Bose–Hubbard model on the diamond chain at filling 1

Each site of the infinite diamond chain (each hub A is linked to the next through two B sites, which share a rung) holds any number of bosons, n = b†b. An A site (1/3 of all) has 4 side bonds, and a B site has 2 side bonds and 1 rung bond.
H = −Σ_side K_ij − 2 Σ_rung K_ij + Σ u_i, with K_ij = b_i†b_j + h.c. and u = 20n(n − 1).
Bound e, the lowest energy per site at mean density ⟨n⟩ = 1.

Bounds and percentage ranges are rounded outwards (lower ends down, upper ends up). Gaps and other percentages come from the printed numbers.

Anderson's bound writes H as a sum of overlapping cluster Hamiltonians h, each at least its lowest level. A chemical potential handles the density: replacing u by v = u − 2.5n shifts e by −2.5. Each h conserves N = Σ n, so small N can be diagonalized (levels at or near the minimum are rounded down, to certified floors). For the tail of large N, h is bounded by a sum of one-site floors, since ±K_ij ≤ n_i + n_j.
A side bond, from A to B, has h = −K₁₂ + ¼v₁ + ¼v₂. On |0, 2⟩, |1, 1⟩, |2, 0⟩ it is [35/4, −√2, 0; −√2, −5/4, −√2; 0, −√2, 35/4]. For N = 0…2 the lowest levels are 0, −1.625, −1.63517. For whole n the floor is 5n² − 6.625n ≥ 8n − 9.625 on A and 5n² − 6.625n ≥ 8n − 9.625 on B, so h ≥ 8N − 19.25, which is at least 4.75 from N = 3 on.
A rung bond has h = −2K₁₂ + ½(v₁ + v₂). On |1, 1⟩, |2, 0⟩ (symmetrized) it is [−5/2, −4; −4, 35/2]. For N = 0…2 the lowest levels are 0, −3.25, −3.27033. For whole n the floor is 10n² − 13.25n ≥ 20n − 26.5 on each end, so h ≥ 20N − 53, which is at least 7 from N = 3 on.
So e ≥ 2.5 + 4/3 × (−1.63517) + 1/3 × (−3.27033) ≥ −0.7704.

For the star of bonds around an A site, let h be 0.9u − 16.45n at the centre, plus the mean of 0.14u − 0.42n − 2.04K over its 4 side neighbours. For N = 0…9 the lowest levels are 0, −16.5134, −16.7828, −16.9802, −17.0984, −17.12369, −16.1182, −14.9656, −13.6636, −12.1852. For whole n the floor is 18n² − 36.49n ≥ 2.1n − 20.59 on the centre and 0.7n² − 1.315n ≥ 2.1n − 4.03 on each of 4 tips, so h ≥ 2.1N − 36.71, which is at least −15.71 from N = 10 on.
For the star of bonds around a B site, let h be 0.83u − 15.68n at the centre, plus the mean of 0.05u − 0.545n − 0.98K over its 2 side neighbours, plus 0.1u − 1.65n − K for its rung neighbour. For N = 0…8 the lowest levels are 0, −15.7817, −17.5822, −17.9504, −18.22691, −17.6503, −16.9015, −15.4257, −13.7033. For whole n the floor is 16.6n² − 34.26n ≥ 1.5n − 19.16 on the centre, 0.5n² − 1.2625n ≥ 1.5n − 3.7875 on each of 2 tips and 2n² − 4.65n ≥ 1.5n − 4.3 on one tip, so h ≥ 1.5N − 31.035, which is at least −17.535 from N = 9 on.
The stars add up to H with u replaced by u − 17.54n, so e ≥ 17.54 + 1/3 × (−17.12369) + 2/3 × (−18.22691) ≥ −0.3192.

Trial states bound e from above. The best Gutzwiller product of one-site states that was found has n = 1. On-site energy 0 and hopping 0 give e ≤ 0.0000. Products of clusters of 2 and 1 sites, holding all the rung bonds, give −0.1320. A pair gas starts from n = 1 everywhere, with energy 0. Exciting a bond to (|2, 0⟩ + |0, 2⟩)/√2 costs Δ = 40, with matrix element τ = 2 and 4 on side and rung bonds. Let ψ be the square root of a distribution that excites disjoint bonds with weight y² each, y = 0.049 and 0.098. As ψ ≥ 0 and no off-diagonal element of H is positive, other hops can be dropped, and a bond that is excited with probability w adds at most w(Δ − 2τ/y). The monomer–dimer recursion gives w ≥ 0.002350 and 0.009423. With 4/3 and 1/3 bonds per site that adds at most −0.2612, so e ≤ −0.2612. Matrix-product states of bond dimension 2, 4, 8 and 12 give −0.1484, −0.2937, −0.2958 and −0.2958.

In the table, a cluster's bonds first have equal weights within a class, each with its share of its ends. Then each u, n and bond gets its own weight. The chemical potential is optimized for every entry. Sectors up to the listed N (lower for a row's smaller clusters) are certified one by one, on symmetric states, which hold the lowest level by Perron–Frobenius. A double star is a bond and every bond that touches it. A star's rim is the bonds among its tips. 'With all neighbours' adds every adjacent site, and all bonds among them. A ball of radius 2 has the sites within two steps of one, and their bonds. An asterisk means that the tail's floor is reached, so a higher N could do better. Gaps from the reweighted bounds to −0.2958 are relative to T = 0.623, the size of the hopping energy in the matrix-product state.
clusters | sites | N ≤ | states in the largest sector | e ≥ (equal) | e ≥ (reweighted) | gap | seconds
bonds | 2, 2 | 24 | 25 | −0.7704 | −0.7704 | 76% | 0.2
triangles | 3 | 6 | 16 | −0.4550 | −0.4550 | 26% | 0.04
two triangles on one bond | 4 | 8 | 55 | −0.3581 | −0.3581 | 10% | 0.07
stars | 5, 4 | 9 | 95 | −0.4056 | −0.3190 | 3.7% | 0.3
stars with their rims | 5, 4 | 9 | 127 | −0.3615 | −0.3162 | 3.3% | 0.3
double stars | 6, 4 | 17 | 14817 | −0.3570 | −0.3009 | 0.82% | 15
triangles with all neighbours | 6 | 17 | 8316 | −0.3404 | −0.2999 | 0.66% | 6
bonds with all neighbours | 6, 4 | 17 | 8316 | −0.3494 | −0.3002 | 0.71% | 8
balls of radius 2 | 7, 8 | 22 | 142144 | −0.3298 | −0.2981* | 0.37% | 180

For the balls of radius 2, leaving the weights of n, of u or of the bonds unoptimized gives −0.3157, −0.3242 or −0.3281. With all weights free, also making equivalent sites agree on every P(n) up to n = 4 gives −0.2978. Thus −0.2978 ≤ e ≤ −0.2958, and the Gutzwiller bound is too high by 47% to 48% of T.

With the hopping scaled by s, using reweighted stars with their rims:
s | e ≥ | Gutzwiller e ≤ | its largest |⟨b⟩|
1/4 | −0.0174 | 0.0000 | 0
1/2 | −0.0726 | 0.0000 | 0
3/4 | −0.1705 | 0.0000 | 0
5/4 | −0.5151 | 0.0000 | 0
3/2 | −0.7715 | 0.0000 | 0
2 | −1.4683 | −0.1344 | 0.47
As e is concave in s, the true hopping energy at s = 1 is at least (−0.5151 + 0.2958)/0.25 = −0.8772 and at most (−0.2958 + 0.1705)/0.25 = −0.5012.